Glauber dynamics of the Ising model with mixed couplings in a field on the tetragonal lattice

Every site of the tetragonal lattice (each site has 4 in-plane bonds and 2 interlayer bonds) has a spin + or −. A configuration's weight has a factor 5/3 per in-plane bond with equal spins, 3/4 per interlayer bond with equal spins and 3 per +. At rate 1 each site is redrawn given the rest. Bound the generator's least nonzero decay rate Δ, for all large periodic systems whose sides are multiples of 6 cells.

All bounds and ranges are rounded outwards (lower limits down, upper ones up). The percentage width comes from the printed bounds.

Dobrushin's bound. A one-site difference between two coupled copies heals at rate 1. It spreads to a neighbour no faster than its influence, the total variation by which it changes that neighbour's law. So Δ ≥ 1 − Σ influence. Throughout, outside neighbours are treated as independent, even if shared or adjacent, which only adds cases. A site's law, as one neighbour (the partner) changes, with one row for each value of its odds:
other neighbours | odds +:− without the partner | P(+) if the partner is +, − | influence (decimals rounded up)
in-plane bond (largest only):
in-plane ++−, interlayer ++ | 45:16 | 75/91, 27/43 | 768/3913
in-plane ++−, interlayer +− | 5:1 | 25/28, 3/4 | 1/7
in-plane +−−, interlayer ++ | 81:80 | 27/43, 243/643 | 0.2500
in-plane +−−, interlayer +− | 9:5 | 3/4, 27/52 | 3/13
in-plane +−−, interlayer −− | 16:5 | 16/19, 48/73 | 256/1387
in-plane −−−, interlayer ++ | 729:2000 | 243/643, 2187/12187 | 0.1985
in-plane −−−, interlayer +− | 81:125 | 27/52, 243/868 | 675/2821
in-plane −−−, interlayer −− | 144:125 | 48/73, 432/1057 | 0.2489
interlayer bond (largest only):
in-plane +++−, interlayer + | 25:4 | 75/91, 25/28 | 25/364
in-plane +++−, interlayer − | 100:9 | 25/28, 400/427 | 75/1708
in-plane ++−−, interlayer + | 9:4 | 27/43, 3/4 | 21/172
in-plane ++−−, interlayer − | 4:1 | 3/4, 16/19 | 7/76
in-plane +−−−, interlayer + | 81:100 | 243/643, 27/52 | 0.1414
in-plane +−−−, interlayer − | 36:25 | 27/52, 48/73 | 525/3796
in-plane −−−−, interlayer + | 729:2500 | 2187/12187, 243/868 | 0.1006
in-plane −−−−, interlayer − | 324:625 | 243/868, 432/1057 | 0.1288
With the largest influences rounded up, 1 − (4·1/4 + 2·0.1414) is about −0.28, so it fails.

Pairs. Minus the generator is a sum H of projectors hₓ = 1 − (conditional average over site x), which commute unless adjacent, so H² ≥ H + Σ{h,h′} over bonds. Also {h,h′} ≥ −c(h + h′), with c the two sites' maximal correlation given the rest. The largest distinct values:
bond | their odds without each other | joint weights | c²
in-plane | 81:80, 81:80 | [[6561,3888], [3888,6400]] | 0.0625
interlayer | 81:100, 81:100 | [[6561,10800], [10800,10000]] | 0.01997
So the largest c on each bond equals the largest influence, and this gains nothing on Dobrushin.

Clusters. A semidefinite program shares the products in H² among the bonds and the connected sets of k sites, so that each set's Σb{h,h′} + Σah is ≥ 0 for every boundary. Then Δ ≥ 1 − Σa, summed over the sets that contain a site.
k | shapes | boundary cases | Δ ≥ (each a constant) | Δ ≥ (each a depends on the neighbours) | unknowns in the latter | seconds
2 | 2 | 133 | fails (≈ −0.28) | fails (≈ −0.012) | 44 | 0.1
3 | 3 | 2070 | fails (≈ −0.24) | 0.0452 | 213 | 4
Without the positive products of non-neighbours, k = 3 gives 0.0135.

Upper bound. Δ ≤ ⟨H²⟩/⟨H⟩ for any test function. Take Σεₓuₓ, with u = 1, −1 on +, − and ε changing sign across interlayer bonds only. With dₓ = hₓuₓ, the ratio is 1 + 2Σ_bonds Re(ε*ε′)⟨dd′⟩/Σ_sites |ε|²⟨d²⟩. Each average lies between its extremes over all boundary conditions of a surrounding patch:
patch | ⟨d²⟩ | ⟨dd′⟩ in-plane | ⟨dd′⟩ interlayer | Δ ≤
12 sites (0.05 s) | 0.152 to 0.792 | −0.17 to −0.008 | 0.0054 to 0.0887 | 0.946
14 sites (0.07 s) | 0.159 to 0.775 | −0.17 to −0.009 | 0.0055 to 0.0823 | 0.940
20 sites (1 s) | 0.19 to 0.734 | −0.164 to −0.013 | 0.0061 to 0.0654 | 0.913
Per cell, the last is 1 + (−4·0.013 − 2·0.0061)/(0.734). So 0.0452 ≤ Δ ≤ 0.913, a width of 95% of the upper bound.